A particle in a polyomino of 19 squares

· · A B ·
C D E F G
H I J K ·
L M N O ·
P Q R S ·

A to S are unit squares. Bound the lowest eigenvalue λ of the continuum −∇² in the lettered region, with ψ = 0 on its walls. How much does λ rise when one square is removed?

Bounds, including those on each rise, are rounded outwards (lower ones down, upper ones up). Gaps and rises come from the printed bounds.

Enlarging the region lowers λ, so the enclosing 5×5 box gives λ ≥ π²(1/25 + 1/25) ≥ 0.7895. Rounding it into a disc of the same area 19 also lowers it (Faber–Krahn), so λ ≥ 2.4048²π/19 ≥ 0.9562. Along a wall-to-wall chord of length ℓ, the kinetic energy is at least π²/ℓ² per unit probability. Summed over the axis-parallel chords through a point, 1/ℓ² is 1/25 + 1/25 = 2/25 in E and F; 1/25 + 1/16 = 41/400 in C, D, J, K, N, O, R and S; 1/16 + 1/16 = 1/8 in H, I, L, M, P and Q; 1/25 + 1/4 = 29/100 in A and B; 1/25 + 1 = 26/25 in G. So λ ≥ 2π²/25 ≥ 0.7895.

The inscribed 4×4 rectangle CDEFHIJKLMNOPQRS gives λ ≤ π²/8 ≤ 1.234. A better trial state mixes the normalized ground states of two rectangles, each extended by zero: u₁ on CDEFHIJKLMNOPQRS (4×4, level 1.234) and u₂ on ABEFJKNORS (2×5, level 2.863). Where they overlap, (∫uᵢuⱼ, ∫∇uᵢ·∇uⱼ) is (0.558, 0.565) for u₁u₂. These are rounded to the safe side, and ψ = 25u₁ + 2u₂ has ∫ψ² ≥ 684.8 and ∫|∇ψ|² ≤ 839.202, so λ ≤ 1.226.

Hersch's method gives each shared edge its own number p, and adds p∫ψ² over that edge to the energy on one side and −p∫ψ² on the other, which changes nothing in total. Each square then separates into intervals with these Robin coefficients at their ends (∞ at walls), and λ is at least the lowest square's level. The table gives each interval's two coefficients and its ground state, with rounded constants and coordinates measured within the square, and adds up the exact levels, each rounded down.

square | x ends: ground state | y ends: ground state | level ≥
A | (∞, 0.39): sin(1.79x) | (−1.6, ∞): sinh(1.43(1−y)) | 3.189 − 2.031 = 1.158
B | (−0.39, ∞): sin(1.27(1−x)) | (−1.15, ∞): sinh(0.681(1−y)) | 1.622 − 0.464 = 1.158
C | (∞, −0.84): sin(0.682x) | (−0.76, ∞): sin(0.828(1−y)) | 0.464 + 0.686 = 1.150
D | (0.84, −0.42): sin(0.243x + 0.28) | (−0.61, ∞): sin(1.04(1−y)) | 0.058 + 1.082 = 1.140
E | (0.42, 0.52): cos(0.932x − 0.42) | (−0.47, 1.6): sin(0.523(1−y) + 0.32) | 0.868 + 0.273 = 1.141
F | (−0.52, 2.97): sin(0.701(1−x) + 0.23) | (−0.12, 1.15): cos(0.810y + 0.15) | 0.490 + 0.656 = 1.146
G | (−2.97, ∞): sinh(2.95(1−x)) | (∞, ∞): sin(πy) | −8.726 + 9.869 = 1.143
H | (∞, −0.83): sin(0.702x) | (0.05, 0.76): cos(0.813y − 0.061) | 0.492 + 0.661 = 1.153
I | (0.83, −0.06): cos(0.754x − 0.83) | (0.06, 0.61): cos(0.757y − 0.079) | 0.568 + 0.573 = 1.141
J | (0.06, 0.67): cos(0.784x − 0.076) | (0.11, 0.47): cos(0.725y − 0.15) | 0.614 + 0.526 = 1.140
K | (−0.67, ∞): sin(0.963(1−x)) | (0.12, 0.12): cos(0.485y − 0.24) | 0.927 + 0.235 = 1.162
L | (∞, −0.8): sin(0.759x) | (0.81, −0.05): cos(0.755y − 0.82) | 0.576 + 0.569 = 1.145
M | (0.8, −0.03): cos(0.767x − 0.81) | (0.81, −0.06): cos(0.746y − 0.83) | 0.588 + 0.556 = 1.144
N | (0.03, 0.77): cos(0.802x − 0.037) | (0.82, −0.11): cos(0.706y − 0.86) | 0.643 + 0.497 = 1.140
O | (−0.77, ∞): sin(0.812(1−x)) | (0.82, −0.12): cos(0.696y − 0.87) | 0.659 + 0.484 = 1.143
P | (∞, −0.79): sin(0.777x) | (∞, −0.81): sin(0.741y) | 0.604 + 0.548 = 1.152
Q | (0.79, −0.01): cos(0.779x − 0.79) | (∞, −0.81): sin(0.741y) | 0.607 + 0.548 = 1.155
R | (0.01, 0.78): cos(0.791x − 0.013) | (∞, −0.82): sin(0.722y) | 0.625 + 0.520 = 1.145
S | (−0.78, ∞): sin(0.795(1−x)) | (∞, −0.82): sin(0.722y) | 0.631 + 0.520 = 1.151

Hence λ ≥ 1.140, set by D, J and N. Subdividing tightens this. Each row below uses the optimal p on its grid for the lower bound, and Rayleigh–Ritz with piecewise biquadratic functions for the upper one. Graded parts grow as 1:3:5:… from both ends.

parts per side | numbers p | functions | lower | upper | gap/upper | time
1 | 28 | 57 | 1.144 | 1.175 | 2.6% | 10 ms
2 equal | 132 | 265 | 1.155 | 1.171 | 1.4% | 20 ms
4 equal | 568 | 1137 | 1.1628 | 1.1698 | 0.60% | 60 ms
8 equal | 2352 | 4705 | 1.1662 | 1.1693 | 0.27% | 0.2 s
8 graded | 2352 | 4705 | 1.1674 | 1.1691 | 0.15% | 0.2 s
16 graded | 9568 | 19137 | 1.16853 | 1.16898 | 0.038% | 1.3 s

The certificate's 1.140 closes 86% of the gap between Faber–Krahn's 0.9562 and the upper bound 1.16898.

Removing a square can only raise λ. The same method encloses the new level, here for seven of the squares, favouring the well-occupied ones, beside the (uncertified) probability that each held before. Rises are measured from [1.16853, 1.16898].

removed | probability | lower | upper | rise
I | 16% | 2.283 | 2.289 | 95% to 96%
J | 18% | 2.387 | 2.392 | 104% to 105%
K | 4.4% | 1.551 | 1.554 | 32% to 33%
M | 15% | 2.012 | 2.019 | 72% to 73%
N | 15% | 2.145 | 2.152 | 83% to 85%
O | 3.5% | 1.493 | 1.496 | 27% to 29%
R | 3.2% | 1.447 | 1.450 | 23% to 25%